The saturation field of the spin-(½, 1) XXZ two-leg ladder with single-ion anisotropy

Each cell n ∈ ℤ has spins aₙ and bₙ of lengths ½ and 1 (ħ = 1), and

H = H₀ − h Sᶻ_total, with H₀ = Σₙ [−(aˣₙaˣₙ₊₁ + aʸₙaʸₙ₊₁) − (bˣₙbˣₙ₊₁ + bʸₙbʸₙ₊₁) − 2 (aᶻₙaᶻₙ₊₁ + bᶻₙbᶻₙ₊₁) + 0.5 (aˣₙbˣₙ + aʸₙbʸₙ) + aᶻₙbᶻₙ + 0.25 (bᶻₙ)²].

Bracket h_sat, the least h at which the polarized state is a ground state.

Bounds, and their ratios to the one-magnon threshold h₁, are rounded outwards (lower ones down, upper ones up), but values after ≈ are rounded to the nearest. Those ratios and the excesses come from the printed numbers.

The polarized state has ⟨H₀⟩ = −2 × 1/4 − 2 × 1 + 1/2 + 0.25 × 1 = −1.75 per cell. A magnon (one spin lowered by a step) of momentum k costs an eigenvalue of h + T, where the Hermitian matrix T has

T_aa = 1 − cos k, T_bb = 3.25 − 2 cos k, T_ab = 0.25√2.

With u = cos k, det(h + T) = h² − 3uh + 4.25h + 2u² − 5.25u + 3.125. This is h² + 1.25h − 0.125 at k = 0 and h² + 7.25h + 10.375 at k = π. Over all k, the largest root in h occurs at k = 0. Below it a magnon lowers the energy, so h_sat ≥ h₁ = (−5 + √33)/8 ≈ 0.09307.

For each spin let ν = s − Sᶻ and β = S⁺/√(2s). Then, summing the quadratic form over sites, H = const + β†(h + T)β + V, with

V = Σₙ [−2 [ν(aₙ)ν(aₙ₊₁) + ν(bₙ)ν(bₙ₊₁)] + ν(aₙ)ν(bₙ) + (h + 3.75) ν(bₙ)(ν(bₙ) − 1)/2].

Magnons attract through ν(aₙ)ν(aₙ₊₁) and ν(bₙ)ν(bₙ₊₁), so h₁ might not suffice.

N magnons that change H₀ by E prove h_sat ≥ −E/N. A site named twice is lowered twice. On Bloch sums of the magnon pairs a₁a₂, a₁a₃, a₁a₄ and b₁a₂ with momentum 0, H₀ changes by [[0, −1, 0, 0.25√2], [−1, 2, −1, 0], [0, −1, 2, 0], [0.25√2, 0, 0, 4.25]], with lowest level at most −0.5019, so h_sat ≥ 0.2509, above h₁. Each row below limits the span from the first magnon to the last, in sites ordered a₁, b₁, a₂, …, which cramps the larger N.

N | greatest span | states | momentum | mean span | h_sat ≥ | above h₁?
2 | 48 | 97 | 0 | 2.8 | 0.30123 | yes
3 | 24 | 600 | 0 | 4.6 | 0.48141 | yes
4 | 12 | 644 | 0 | 6.4 | 0.60288 | yes
5 | 8 | 404 | 0 | 8.0 | 0.61970 | yes
6 | 6 | 144 | 0 | 5.9 | −0.49575 | no

The five magnons favour a₁a₂a₃a₄a₅ (98%) and b₁a₂a₃a₄a₅ (0.81%), with the rest spread over other configurations. A matrix-product state of bond dimension 16 has ⟨H₀⟩ ≤ −2.772320 and ⟨Sᶻ⟩ ≥ 0.499999 per cell, which gives h_sat ≥ (−1.75 + 2.772320)/(1.5 − 0.499999) ≥ 1.02231.

From above, H is the sum of the translates of

K = −(aˣ₁aˣ₂ + aʸ₁aʸ₂) − (bˣ₁bˣ₂ + bʸ₁bʸ₂) − 2 (aᶻ₁aᶻ₂ + bᶻ₁bᶻ₂) + (1/4) (aˣ₁bˣ₁ + aʸ₁bʸ₁ + aˣ₂bˣ₂ + aʸ₂bʸ₂) + (1/2) (aᶻ₁bᶻ₁ + aᶻ₂bᶻ₂) + (1/8) [(bᶻ₁)² + (bᶻ₂)²] − h[(1/2) (aᶻ₁ + aᶻ₂ + bᶻ₁ + bᶻ₂)],

whose polarized state lies below all its states with 1, 2, 3 and 4 magnons beyond h ≈ 0.093, 1.0251, −0.017 and 0.513 respectively (no larger number needs more than the highest of these), so h_sat ≤ 1.0251. Longer runs of sites, and added terms that cancel between translates, give these upper bounds:

best cluster tried of each length | equal shares | best terms added | excess over 1.02231 | time
a₁…b₂ | 1.0251 | 1.0251 | 0.27% | 0.05 s
a₁…a₃ | 1.0244 | 1.02288 | 0.056% | 0.08 s
a₁…b₃ | 1.0254 | 1.02288 | 0.056% | 0.1 s
a₁…a₄ | 1.0245 | 1.02245 | 0.014% | 0.5 s

So 1.02231 ≤ h_sat ≤ 1.02245, which is 10.9 to 11.0 times h₁. The lower bound comes from the matrix-product state, and the upper from the row a₁…a₄, by separate certificates that are not printed.

With coupling g on (bᶻₙ)², and 2, 3 and 4 magnons kept within spans of only 32, 16 and 10 sites, which can understate or hide their binding:

g | h₁ | reached at | from 2 to 4 magnons | best upper bound on a₁…a₄
0.125 | (−11 + 3√17)/16 ≈ 0.0856 | k = 0 | 0.5999 (N = 4) | 1.0219
0.375 | (−9 + √113)/16 ≈ 0.1019 | k = 0 | 0.6021 (N = 4) | 1.0231
0.5 | (−2 + √6)/4 ≈ 0.1124 | k = 0 | 0.6034 (N = 4) | 1.0237
0.75 | (−3 + √17)/8 ≈ 0.1404 | k = 0 | 0.6063 (N = 4) | 1.0250
1 | (−1 + √3)/4 ≈ 0.1830 | k = 0 | 0.6098 (N = 4) | 1.0266